Is there a complete gap above band 2 of a hexagonal lattice with space group P6̄2c?

An atom in the infinite continuum has H = −∇² + V with

V = [sin x − sin y − sin(x − y)] sin z + 0.4 [sin(2x − y) − sin(x − 2y) − sin(x + y)].

The coordinates are the phases bᵢ·r of the cell's reciprocal basis, so ∇² = ∂x² + ∂x∂y + ∂y² + 0.5∂z², with energies in units of ħ²b₁²/2m. Reciprocal vectors G = (h, j, l) have integer entries, and |G|² = h² + hj + j² + 0.5l². Bound Δ = min E₃(k) − max E₂(k), over the whole Brillouin zone of the primitive cell.

Bounds are rounded outwards (lower ones down, upper ones up), and squared distances are rounded up. Percentages and bounds on Δ come from the printed numbers, unless marked “before rounding” or “by slope”.

Term by term V ≥ −(1×3 + 0.4×3) = −4.2, and subdividing the cell proves V ≥ v = −2.6. Treated as separate oscillators (uncertified), the wells give Δ ≈ 1.6.

well at (in units of π) | per primitive cell | V | curvatures κ | quanta √(2κ) | lowest level
(4/3, 2/3, 1/2) | 2 | −2.60 | 1.30, 1.30, 1.30 | 1.61, 1.61, 1.61 | −0.19

Symmetry and time reversal leave 1/24 of the zone, a polyhedron with corners Γ = (0, 0, 0), A = (0, 0, 1/2), M = (1/2, 0, 0), K = (1/3, 1/3, 0), L = (1/2, 0, 1/2) and H = (1/3, 1/3, 1/2), where |k|² ≤ 11/24. Plane waves up to a cutoff give upper bounds. On the rest H(k) ≥ d(G) = (|G| − |k|max)² − 2.6. If every d exceeds 0.5, subtracting Σ V|G⟩⟨G|V/(d − 0.5) over them (Schur) gives a lower matrix, whose levels below 0.5 are lower bounds at every k. Where a coarse search puts the edges, the two matrices give:

G² up to | waves | least d | E₂ at Γ | E₃ at K
2 | 23 | (√3 − 0.677)² − 2.6 ≈ −1.5 | ≤ −0.264, no lower bound | ≤ 0.259, no lower bound
4.5 | 73 | (√5 − 0.677)² − 2.6 ≈ −0.2 | ≤ −0.481, no lower bound | ≤ 0.123, no lower bound
7.5 | 157 | (√8 − 0.677)² − 2.6 ≈ 2.0 | [−0.5033, −0.4943] | [0.0979, 0.1057]
11.5 | 273 | (√12 − 0.677)² − 2.6 ≈ 5.2 | [−0.49695, −0.49631] | [0.1022, 0.1037]
16 | 443 | (√16.5 − 0.677)² − 2.6 ≈ 8.9 | [−0.496582, −0.496564] | [0.102856, 0.102890]

With 443 waves, the symmetry points and corners show that Δ ≤ 0.103 + 0.497 = 0.6:

k | levels for V = 0 | lower bands, roughly | E₂ | E₃
Γ | 0, 1/2 (×2) | −0.62 | [−0.497, −0.496] | [0.260, 0.261]
A | 1/8 (×2), 9/8 (×14) | −0.57 | [−0.567, −0.566] | [0.405, 0.406]
M | 1/4 (×2), 3/4 (×6) | −0.56 | [−0.524, −0.523] | [0.136, 0.137]
K | 1/3 (×3) | −0.54 | [−0.540, −0.539] | [0.102, 0.103]
L | 3/8 (×4) | −0.54 | [−0.541, −0.540] | [0.194, 0.195]
H | 11/24 (×6) | −0.54 | [−0.538, −0.537] | [0.219, 0.220]

In between, use that H(k) − |k|² is affine in k. Cut the domain into eight cells and freeze the two lowest states of each centre. Their top Ritz value is at least E₂ and convex in k, so the corners prove E₂ ≤ −0.397:

corners (worst 6 cells) | top Ritz value there
Γ, A, L, (1/6, 1/6, 1/4) | −0.397, −0.505, −0.411, −0.499
Γ, M, (1/4, 0, 1/4), (1/6, 1/6, 1/4) | −0.414, −0.439, −0.506, −0.497
Γ, M, (1/6, 1/6, 0), (1/6, 1/6, 1/4) | −0.416, −0.446, −0.497, −0.489
(1/6, 1/6, 1/4), M, L, H | −0.478, −0.451, −0.501, −0.473
(1/6, 1/6, 1/4), A, L, H | −0.498, −0.452, −0.483, −0.452
(1/6, 1/6, 1/4), M, K, H | −0.470, −0.463, −0.498, −0.462

For E₃, cut the domain afresh, and in each cell add to the lower matrix a large multiple of the projector on the centre's two lowest states. That has rank two, so the least eigenvalue μ is still at most E₃. For any point c, μ − |k − c|² is concave in k, so its least value at the corners bounds the whole cell. With rounded entries this gives E₃ ≥ 0.061:

corners (worst 6 cells) | μ there | c | squared distance to c | least difference
Γ, M, L, (1/6, 1/6, 1/4) | 0.225, 0.103, 0.120, 0.215 | (0.37, 0, 0.22) | 0.162, 0.042, 0.057, 0.036 | 0.061
(1/6, 1/6, 0), M, K, (1/6, 1/6, 1/4) | 0.191, 0.119, 0.080, 0.211 | (0.38, 0.24, 0) | 0.067, 0.044, 0.007, 0.098 | 0.073
Γ, M, (1/6, 1/6, 0), (1/6, 1/6, 1/4) | 0.256, 0.083, 0.198, 0.216 | (0.42, 0, 0) | 0.177, 0.007, 0.050, 0.081 | 0.076
(1/6, 1/6, 1/4), M, K, H | 0.194, 0.128, 0.093, 0.200 | (0.38, 0.24, 0.04) | 0.089, 0.044, 0.008, 0.113 | 0.084
(1/6, 1/6, 1/4), M, L, H | 0.194, 0.130, 0.177, 0.194 | (0.44, 0.12, 0.17) | 0.068, 0.026, 0.066, 0.089 | 0.104
(1/4, 0, 1/4), A, L, (1/6, 1/6, 1/4) | 0.234, 0.375, 0.123, 0.217 | (0.47, 0.01, 0.48) | 0.078, 0.226, 0.001, 0.096 | 0.121

Conversely, E₂ ≥ −0.496582 at Γ and E₃ ≤ 0.10289 at K, so Δ ≤ 0.599472. The slack is the distance to that, as a share of its size. Now bisect the worst cell repeatedly, each half keeping its parent's bound if that is better. Here the corner values and distances aren't rounded. For comparison, the last column uses only that √(E + 2.6) has slope at most 1 in k, with at least as many cells.

cells | max E₂ ≤ | min E₃ ≥ | Δ ≥ | slack | time | Δ ≥, by slope
3 + 3 | −0.304 | 0.035 | 0.339 | 43% | 1.5 s | −1.921
8 + 8 | −0.397 | 0.064 | 0.461 | 23% | 6.6 s | −1.352
40 + 40 | −0.480 | 0.099 | 0.579 | 3.4% | 35 s | −0.467
200 + 200 | −0.49597 | 0.10285 | 0.59882 | 0.11% | 190 s | 0.059

So 0.59882 ≤ Δ ≤ 0.599472, and the gap is complete. Before rounding, the cutoff's uncertainty in the two levels behind the upper bound makes up 7.8% of this interval. Discarding the cells whose bounds rule them out puts the minimum within 0.012 of K, up to symmetry. The oscillator estimate is about 2.7 times the gap.

The same proof at other depths gives:

V scaled by | max E₂ | min E₃ | Δ
0.25 | [0.414, 0.419] | [0.317, 0.321] | [−0.102, −0.093]
0.5 | [0.162, 0.166] | [0.279, 0.280] | [0.113, 0.118]
0.75 | [−0.146, −0.145] | [0.208, 0.209] | [0.353, 0.355]
1 | [−0.496582, −0.49597] | [0.10285, 0.10289] | [0.59882, 0.599472]

The gap opens between 0.25 and 0.5 times this depth.